The best shape of cluster for the t–Jz model on the face-centred cubic lattice at n = 3/4

Spin-½ electrons move on an infinite three-dimensional lattice, and the operators c are projected so that no site is doubly occupied. The bond vectors, in the lattice basis, are (1,0,0), (0,1,0), (0,0,1), (1,0,−1), (1,−1,0), (0,1,−1). Each site has twelve bonds.

  H = Σ_bonds [−t T_ij + Jz(Sᶻ_i Sᶻ_j − (1/4) n_i n_j)],

with T_ij = Σ_σ (c†_iσ c_jσ + h.c.), n_i = n_i↑ + n_i↓ and S_i the spin at i. Here t = −1 and Jz = 0.2. There are n = 3/4 electrons per site, with any magnetization, and e is the ground-state energy per site.

Which of these clusters of five sites gives the highest lower bound on e? Sites are named by position, so 100 is the site at (1,0,0).
  (a) 001 002 010 110 111
  (b) 021 110 111 112 201
  (c) 001 002 010 012 101
  (d) 011 012 020 101 111
  (e) 011 012 021 101 110
  (f) 000 001 002 010 100
  (g) 001 002 010 011 100
  (h) 001 002 010 011 101
  (i) 010 011 100 101 110

Bounds are rounded outwards (lower ones down, upper ones up). Gaps come from the printed numbers.

Averaging a ground state over the lattice's symmetries keeps its energy and gives equivalent terms equal means. So if a cluster operator h has the same total coefficient, for each type of term, as one cell of H − μ Σ n_i, then e − 0.75μ = ⟨h⟩, which is at least the lowest level λ of h over all sectors of particle number and Sᶻ. Each bound has its own best μ, and a cluster's means refer to a mixture of the lowest states of h with the right density. A cell has six bonds, so with the sites numbered as listed, equal weights are:
cluster | bonds | shape | weight of a bond | of a site
(a) | 12 13 34 45 | path | 3/2 | 1/5
(b) | 13 23 34 35 | star | 3/2 | 1/5
(c) | 12 13 15 24 25 | triangle, two dangling sites | 6/5 | 1/5
(d) | 12 13 14 15 25 45 | two triangles, one dangling site | 1 | 1/5
(e) | 12 13 14 15 23 45 | two triangles | 1 | 1/5
(f) | 12 14 15 23 24 25 45 | four triangles, one dangling site | 6/7 | 1/5
(g) | 12 13 14 15 24 34 35 | three triangles | 6/7 | 1/5
(h) | 12 13 14 15 24 25 34 45 | five triangles | 3/4 | 1/5
(i) | 12 13 15 24 25 34 35 45 | four triangles | 3/4 | 1/5

Upper bounds come from trial states. Uncorrelated sites, filled at random, have energy −0.16875. A Fermi sea with one fixed spin direction on each site (a net spin of 0.38 per site) gives e ≤ −1.4259. Separate rods holding 13/24 of the bonds, in matrix-product states of bond dimension 50, give e ≤ −1.0625. A gap is the distance from a lower bound to −1.4259, relative to the energy −0.16875 + 1.4259 ≈ 1.2572 gained over the uncorrelated sites.

Each bound is at its best μ. N lists the particle numbers in one optimal mixture, with uncertified probabilities.
cluster | equal weights | optimized weights | gap | N | seconds
(a) | −3.2503 | −3.1351 | 136% | 3 (0.25), 4 (0.75) | 0.1
(b) | −3.2308 | −2.8846 | 116% | 3 (0.25), 4 (0.75) | 0.1
(c) | −3.1368 | −2.9187 | 119% | 3 (0.25), 4 (0.75) | 0.2
(d) | −2.9588 | −2.8086 | 110% | 2 (0.015), 3 (0.220), 4 (0.765) | 0.2
(e) | −3.0363 | −2.8243 | 111% | 2 (0.035), 3 (0.179), 4 (0.786) | 0.2
(f) | −2.9362 | −2.7578 | 106% | 2 (0.017), 3 (0.216), 4 (0.767) | 0.2
(g) | −2.8522 | −2.7633 | 106% | 3 (0.25), 4 (0.75) | 0.2
(h) | −2.7664 | −2.6895 | 101% | 2 (0.05), 3 (0.15), 4 (0.80) | 0.2
(i) | −2.7470 | −2.7137 | 102% | 3 (0.25), 4 (0.75) | 0.1

Cluster (h) is best after optimization, while with equal weights (i) is best. Reweighting helps (b) most, by 0.3462.

The weights of (a), at μ = 7.15, round to
  h = 2.27(T_12 + T_45)/2 + 3.73(T_13 + T_34)/2 + 0.58(Sᶻ_1 Sᶻ_2 + Sᶻ_4 Sᶻ_5)/2 + 0.62(Sᶻ_1 Sᶻ_3 + Sᶻ_3 Sᶻ_4)/2 − 0.08(n_1 n_2 + n_4 n_5)/2 − 0.22(n_1 n_3 + n_3 n_4)/2 − 3.74(n_1 + n_4)/2 − 1.01(n_2 + n_5)/2 − 2.4 n_3.
With 0, 1, 2, … electrons the lowest levels are about 0.00, −4.92, −7.51, −8.496, −8.498, −7.75. The proved minimum gives e ≥ −8.4980 + 7.15 × 0.75 = −3.1355. A separate certificate, not shown, has less rounded coefficients, and its own minimum over all particle numbers gives −3.1351.

The weights of (i), at μ = 1.18, round to
  h = 1.53(T_12 + T_13 + T_24 + T_34)/4 + 4.47(T_15 + T_25 + T_35 + T_45)/4 − 0.63(Sᶻ_1 Sᶻ_2 + Sᶻ_1 Sᶻ_3 + Sᶻ_2 Sᶻ_4 + Sᶻ_3 Sᶻ_4)/4 + 1.83(Sᶻ_1 Sᶻ_5 + Sᶻ_2 Sᶻ_5 + Sᶻ_3 Sᶻ_5 + Sᶻ_4 Sᶻ_5)/4 + 1.44(n_1 n_2 + n_1 n_3 + n_2 n_4 + n_3 n_4)/4 − 1.74(n_1 n_5 + n_2 n_5 + n_3 n_5 + n_4 n_5)/4 − 1.11(n_1 + n_2 + n_3 + n_4)/4 − 0.07 n_5.
The levels are about 0.00, −2.04, −3.27, −3.599, −3.599, −2.10. The proved minimum gives e ≥ −3.5991 + 1.18 × 0.75 = −2.7141. A separate certificate with less rounded coefficients gives −2.7137.

For (h), at μ = 0.52, h is the sum over rows of the coefficient times the average of the operators.
operators | equal share | mean at equal shares (uncertified) | optimized coefficient, rounded
T_ij, total 6:
  T_12, T_15, T_24, T_45 | 1/2 | −0.42 | 2.72
  T_13, T_34 | 1/4 | −0.37 | 2.14
  T_14 | 1/8 | −0.52 | 0.93
  T_25 | 1/8 | −0.48 | 0.21
Sᶻ_i Sᶻ_j, total 1.2:
  Sᶻ_1 Sᶻ_2, Sᶻ_1 Sᶻ_5, Sᶻ_2 Sᶻ_4, Sᶻ_4 Sᶻ_5 | 1/2 | −0.04 | 0.83
  Sᶻ_1 Sᶻ_3, Sᶻ_3 Sᶻ_4 | 1/4 | −0.05 | −0.02
  Sᶻ_1 Sᶻ_4 | 1/8 | −0.04 | 0.17
  Sᶻ_2 Sᶻ_5 | 1/8 | −0.05 | 0.22
n_i n_j, total −0.3:
  n_1 n_2, n_1 n_5, n_2 n_4, n_4 n_5 | 1/2 | 0.52 | 2
  n_1 n_3, n_3 n_4 | 1/4 | 0.52 | −0.43
  n_1 n_4 | 1/8 | 0.48 | −2.18
  n_2 n_5 | 1/8 | 0.52 | 0.31
n_i, total −0.52:
  n_1, n_4 | 2/5 | 0.74 | 1.11
  n_2, n_5 | 2/5 | 0.76 | −1.56
  n_3 | 1/5 | 0.75 | −0.07
The levels are about 0.00, −1.66, −3.078, −3.079, −3.080, −0.94. The proved minimum gives e ≥ −3.0797 + 0.52 × 0.75 = −2.6897. A separate certificate with less rounded coefficients gives −2.6895. Equal weights let ⟨T_13⟩ exceed ⟨T_14⟩ by 0.15, and the optimum brings both to about −0.41.

The gap 1.2636 of (h) splits among the terms of H by the difference of their uncertified means:
term | coefficient per site | mean in the bound | in the best trial state | part of the gap
T_ij | 6 | −0.41321 | −0.21009 | 1.2187
Sᶻ_i Sᶻ_j | 1.2 | −0.04444 | 0.00000 | 0.0533
n_i n_j | −0.3 | 0.52274 | 0.55147 | −0.0086
These approximate parts add up to 1.2634.

Two shapes can share H, each adding its own λ. Pairing (h) with (i) gives −2.6878, and pairing it with (a), (b), (c), (d), (e), (f) or (g) gains nothing at this precision.

Result: −2.6878 ≤ e ≤ −1.4259, a gap of 100%. The lower bound comes from pairing (h) with (i), by a separate certificate that is not shown.

With Jz tripled, the optimized bounds become (a) −3.7444, (b) −3.3079, (c) −3.3702, (d) −3.2291, (e) −3.2445, (f) −3.1748, (g) −3.1937, (h) −3.1101 and (i) −3.1150, so the lead is unchanged.